Exactly solvable pieces for the spin-5/2 Heisenberg model on the bond-decorated CdSO₄ net, J = (1, 1/2)

Spins 5/2 sit on the infinite CdSO₄ net with an extra site on every bond. Its 3D cell has six sites (A1, A2, B1, B2, C1, C2), and B1(−1,0,0) is B1 shifted by (−1,0,0) cells. Each cell's eight bonds form two symmetry classes:
class 1, J₁ = 1: A1–B1, A1–B1(−1,0,0), A2–B2, A2–B2(0,1,0) (making chains)
class 2, J₂ = 1/2: A1–C1, A1–C2, A2–C1, A2–C2(0,0,−1) (making chains)
H = Σ J Sᵢ·Sⱼ counts each bond once, with ħ = 1. Bound the ground-state energy per site, e.

Decimal bounds are rounded outwards (lower ones down, upper ones up). Gaps and percentages come from the printed numbers.

Let cₖ be the mean of ⟨S·S⟩ over class k. The classes have 2/3 and 2/3 bonds per site, so e = (2/3)c₁ + (1/3)c₂. An operator inequality on a small piece, averaged over its symmetry copies, constrains c₁ and c₂ in any state. Minimizing e under such constraints gives a lower bound. A piece's sites are numbered as listed, and a sum of spins shares its letter with its quantum number.

Single bonds allow −35/4 ≤ c₁, c₂ ≤ 25/4, so e ≥ −35/4, with the optimum c = (−35/4, −35/4).

Stars.
(a) On the three-arm star {A1, B1, C1, B1(−1,0,0)}, K = S₂+S₃+S₄ and T = S₁+K give S₁·K = (1/2)T(T+1) − (1/2)K(K+1) − 35/8, with minimum −85/4 at (K, T) = (15/2, 5) (next −75/4 at (13/2, 4), then −65/4 at (11/2, 3)). Its bonds 1–2, 1–4 (class 1) and 1–3 (class 2) give 2c₁ + c₂ ≥ −85/4, which the last optimum's −105/4 violates.
By (a), e = (1/3)(2c₁ + c₂) ≥ −85/12, now at c = (−15/2, −25/4).

Trial states give upper bounds.
Put B1, B2, C1 and C2 down and A1 and A2 up in every cell. Then 4 of 4 and 4 of 4 bonds are antiparallel, so c = (−25/4, −25/4) and e ≤ −25/4 = −6.25.
On each antiparallel bond, with i up and j down, now apply exp(−2iθ SˣᵢSʸⱼ), and write s = sin θ, u = cos θ. These gates commute, and a partner of spin S shortens a site's mean spin by u^(2S). Summing 2S over a site's partners gives m = 20 (A1, A2) and 10 (B1, B2, C1, C2). With g = uᵐ⁻¹, a gated bond's ⟨S·S⟩ is multiplied by gᵢgⱼ + s(gᵢ + gⱼ):
  c₁ = −(25/4)u²⁸ − (25/4)su⁹ − (25/4)su¹⁹
  c₂ = −(25/4)u²⁸ − (25/4)su⁹ − (25/4)su¹⁹
At s = 0.07, c ≈ (−6.6801, −6.6801) and e ≤ −6.6801.

Each row keeps the pieces above it, except in the last column. Gaps run from the exact fractions above to the −6.6801 of the gated state, relative to its magnitude.
pieces added | inequalities kept for these pieces (the strongest for each left side) | e ≥ | gap | e ≥ from these and single bonds
single bonds | 4 | −8.7500 | 31% | −8.7500
stars | 5 | −7.0834 | 6.0% | −7.0834
Of the inequalities kept in all rows together, four aren't printed above, as no bound in the table needs them.

So −7.0834 ≤ e ≤ −6.6801. With e ≤ −6.6801, the inequalities above force c₁ ≤ −5.645; c₂ ≤ −2.540.

Varying J₂ alone also uses:
  2c₁ ≥ −15, from equal weights on the two-arm star {A1, B1, B1(−1,0,0)}
  c₁ + 2c₂ ≥ −85/4, from equal weights on the three-arm star {A1, B1, C1, C2}
  2c₁ + 2c₂ ≥ −55/2, from equal weights on the four-arm star {A1, B1, C1, C2, B1(−1,0,0)}
The bound is then a broken line:
J₂ | optimal c | e ≥
0 to 1 | (−15/2, −25/4) | −5 − (25/6)J₂
1 to 2 | (−25/4, −15/2) | −25/6 − 5J₂